A moment bootstrap for the t–J model on the square lattice at n = 7/8

Spin-½ electrons move on an infinite two-dimensional lattice, and the operators c are projected so that no site is doubly occupied. The bond vectors, in the lattice basis, are (1,0), (0,1). Each site has four bonds.

  H = Σ_bonds [−t T_ij + J(S_i·S_j − (1/4) n_i n_j)],

with T_ij = Σ_σ (c†_iσ c_jσ + h.c.), n_i = n_i↑ + n_i↓ and S_i the spin at i. Here t = 1 and J = 0.2. There are n = 7/8 electrons per site, and e is the ground-state energy per site. Which families of operators raise the lower bound on e most?

Bounds on e are rounded outwards (lower ones down, upper ones up), and a tiny safety margin can shift even round values. Gaps and percentages come from the rounded bounds.

For any operators O_a, the matrix ⟨O_a† O_b⟩ is positive semidefinite. The expectation values (moments) of a ground state averaged over the symmetries of H obey this. So the least energy of all symmetric moments that do, and that have the given density, is a lower bound, which a sum of squares certifies. Sites are named by position, so 10 is the site at (1,0). The equation of motion
  [c↑(11), H] = −[c↑(01) + c↑(10) + c↑(12) + c↑(21)] − 0.05 [n(01) + n(10) + n(12) + n(21)] c↑(11) + 0.1([S(01) + S(10) + S(12) + S(21)]·σ c(11))↑ + 0.5 n(11) [c↑(01) + c↑(10) + c↑(12) + c↑(21)] − (S(11)·σ [c(01) + c(10) + c(12) + c(21)])↑
suggests which O to try, with σ the Pauli matrices.

Positive density matrices on single bonds, kept throughout, give e ≥ −0.8001. At that optimum the amplitudes g = ⟨c†_i↑ c_j↑⟩ around a site have Σg² = 4 × 0.063² ≈ 0.016, within Pauli's limit ⟨n↑⟩(1 − ⟨n↑⟩) = 0.438 × 0.562 ≈ 0.246. Operators are taken from windows: those of radius 0 to 3, counted in bonds, around the sites 00 01 10 hold 3, 10, 21 and 36 sites. Taking as O every c_i and c†_i in the largest window gains nothing at this precision. That optimum has Σg² = 4 × 0.063² ≈ 0.016. The site is empty, spin up or spin down with probabilities 0.125, 0.4375 and 0.4375, and Cauchy–Schwarz limits Σg² to 0.125 × 0.4375 ≈ 0.055.

Upper bounds come from trial states. Uncorrelated sites, filled at random, have energy −49/640. A Fermi sea with one fixed spin direction on each site (a net spin of 0.44 per site) gives e ≤ −0.4080. Separate strips holding 7/8 of the bonds, in matrix-product states of bond dimension 120, give e ≤ −0.4819. A gap is the distance from a lower bound to −0.4819, relative to the energy −49/640 + 0.4819 ≈ 0.4053 gained over the uncorrelated sites.

Each round now tries every remaining family and keeps the best. One-site operators fill the window of radius 3, and the others that of radius 2, which has 30 bonds. Here a pair i, j is a bond; l is two bonds from i; ñ_i = n_i − 2/3. Adjoints and all spin components are included. The 5-site ρ is the density matrix of the sites 00 01 02 10 11. A ground state also has ⟨[H, O]⟩ = 0, which is tried for number-conserving O of low degree whose equation needs no new moments. Trials above a size limit were skipped. Each entry is the rise of the rounded lower bound, in percent of the distance 0.3182 from −0.8001 to the upper bound, and 0 stands for anything under 0.05.
family | new moments at first | round 1 | round 2 | round 3 | round 4 | round 5
{n_i, S_i, c†_i c_j} | 199 | 19.2 | 3.3 | 0.7 | 0.3 | not tried
c_i c_j | 54 | 0 | 0 | 0 | 0 | 0
ñ_i c_j | 133 | 0 | 0 | 1.5 | kept | kept
S_i c_j | 211 | 56.5 | 5.0 | kept | kept | kept
c†_i c_l | 249 | 0 | 0 | 0 | 0 | not tried
c_i c_l | 137 | 0 | 0 | 0 | 0 | not tried
ñ_i c_l | 301 | 0 | 0 | 1.2 | 1.2 | kept
5-site ρ | 454 | 57.9 | kept | kept | kept | kept
⟨[H, O]⟩ = 0 | 0 | no equations | 0.7 | 0.3 | 0.2 | 0.2
Once S_i c_j is in, the gain from ñ_i c_j grows from 0% to 1.5%. Once S_i c_j is in, the gain from ñ_i c_l grows from 0% to 1.2%. Most of what S_i c_j offered in round 1 is also supplied by 5-site ρ. Most of what {n_i, S_i, c†_i c_j} offered in round 1 is also supplied by 5-site ρ.

In the ladder each row adds to those above it. The last columns are some uncertified means at one optimum. Sums and limits use their unrounded values.
added | moments | largest matrix | seconds for this solve alone | lower bound | gap | T_ij | S_i·S_j | n_i n_j | Σg² | its Cauchy–Schwarz limit
bonds only | 4 | 2 | <0.1 | −0.8001 | 79% | 0.250 | −0.563 | 0.750 | 0.016 | 0.055
c_i | 26 | 36 | <0.1 | −0.8001 | 79% | 0.250 | −0.563 | 0.750 | 0.016 | 0.055
5-site ρ | 480 | 36 | 0.4 | −0.6158 | 33% | 0.226 | −0.223 | 0.750 | 0.013 | 0.055
S_i c_j | 660 | 96 | 1 | −0.5999 | 29% | 0.216 | −0.233 | 0.750 | 0.012 | 0.055
ñ_i c_j | 874 | 156 | 3 | −0.5950 | 28% | 0.214 | −0.227 | 0.753 | 0.011 | 0.055
ñ_i c_l | 1527 | 254 | 18 | −0.5912 | 27% | 0.213 | −0.226 | 0.755 | 0.011 | 0.055
⟨[H, O]⟩ = 0 | 1527 | 254 | 18 | −0.5905 | 27% | 0.212 | −0.225 | 0.755 | 0.011 | 0.055
A spin with four neighbours has Σ_j S_i·S_j ≥ −1.5. In the row 'c_i', a site holds a spin with probability 0.875, which allows −1.313, yet the sum is −2.250. The later rows respect this to 0.01.

From the bound −0.5905 after round 5, leaving out S_i c_j costs 0.0224; 5-site ρ costs 0.0166; c_i costs 0.0079; ñ_i c_j costs 0.0044; ñ_i c_l costs 0.0038; ⟨[H, O]⟩ = 0 costs 0.0007.

The gap 0.1086 of the best bound splits among the terms of H by the difference of their uncertified means:
term | coefficient per site | mean in the bound | in the best trial state | part of the gap
T_ij | −2 | 0.2125 | 0.1701 | 0.085
S_i·S_j | 0.4 | −0.2251 | −0.1647 | 0.024
n_i n_j | −0.1 | 0.7547 | 0.7577 | −0.0003

Result: −0.5905 ≤ e ≤ −0.4819, a gap of 27%. The best mean-field energy found, −0.4080, is too high by 0.0739 to 0.1825.